Is there a bond in the 7hπ state of NH⁷⁺?

An electron in ℝ³ has H = −½Δ − 7/r_A − 1/r_B in atomic units, with A and B fixed R apart. In ξ = (r_A+r_B)/R and η = (r_B−r_A)/R, the level that becomes 7h in the united atom, 7hπ, has axial angular momentum m = 1, one node in ξ and 4 nodes in η. With its energy E(R), does W = E + 7/R have a well, or dip under its limit at infinite R?

Bounds are rounded outwards (lower ones down, upper ones up), with distances after "good to" rounded up. The percentage and the limit on t come from the printed numbers, and are rounded down.

3pπ, 4dπ, 5fπ, 6gπ and 7hπ never cross, so at large R they end at −49/18 (n = 3 on A), −49/32 (n = 4 on A), −49/50 (n = 5 on A), −49/72 (n = 6 on A) and −1/2 (n = 7 on A), 7hπ with parabolic numbers n₁ = 1, n₂ = 4. There W ≈ −1/2 + 6/R − 9/(2R²) − 3/R³ (uncertified), which repels at long range through the charges 1 and 6 of the fragments.

With E = −2p²/R², 2r_Ar_B(H−E) is the sum of X = −∂(ξ²−1)∂ + 1/(ξ²−1) + p²(ξ²−1) − 8Rξ on ξ > 1 and Y = −∂(1−η²)∂ + 1/(1−η²) + p²(1−η²) − 6Rη on |η| < 1. X's second eigenvalue α and Y's fifth β grow with p and cancel at the level, so 7hπ lies above a trial energy exactly when α + β > 0 there. On Laguerre and Legendre series, X and Y are diagonal plus a sum of squares. Dropping the squares beyond a cut gives exact floors under α and β, and zeroing the coefficients beyond it gives ceilings. At R = 14, cuts at N Laguerre and L Legendre terms give:
N | L | W ≥ | W ≤ | above −1/2?
3 | 6 | −1.122 | 0.081 | undecided
3 | 8 | −0.583 | 0.009 | undecided
3 | 10 | −0.316 | −0.048 | yes
3 | 12 | −0.138 | −0.081 | yes
4 | 14 | −0.097 | −0.091 | yes

By the virial theorem the product RE falls as R grows, with slope −⟨−½Δ⟩. So a floor under E at R keeps W ≥ −1/2 inwards as far as (RE + 7)/(−1/2). From R = 80:
E(80) ≥ −0.514, so RW ≥ 80×(−0.514) + 7 = −34.12, good to 69.
E(69) ≥ −0.516, so RW ≥ 69×(−0.516) + 7 = −28.604, good to 58.
E(58) ≥ −0.519, so RW ≥ 58×(−0.519) + 7 = −23.102, good to 47.
E(47) ≥ −0.524, so RW ≥ 47×(−0.524) + 7 = −17.628, good to 36.
E(36) ≥ −0.532, so RW ≥ 36×(−0.532) + 7 = −12.152, good to 25.
E(25) ≥ −0.548, so RW ≥ 25×(−0.548) + 7 = −6.7, good to 14.
E(14) ≥ −0.593, so RW ≥ 14×(−0.593) + 7 = −1.302, good to 3.
E(3) ≥ −0.671, so RW ≥ 3×(−0.671) + 7 = 4.987, which isn't negative.
These 8 steps (0.1 s) prove W ≥ −1/2 for all R ≤ 80. They exclude neither a well above −1/2 nor one beyond 80. The 6/R alone would allow steps of 6/(1/2) ≈ 12; the first is 11, and the shortest but the last 11.

At R = 14, E ≤ −0.5924 lies at least 0.0924 under −1/2, which is at least 18.4% of the repulsion 7/14. Multiplying both charges by t and dividing R by t multiplies E by t² and the repulsion by t³, so 7hπ would dip under its limit for t < 0.184.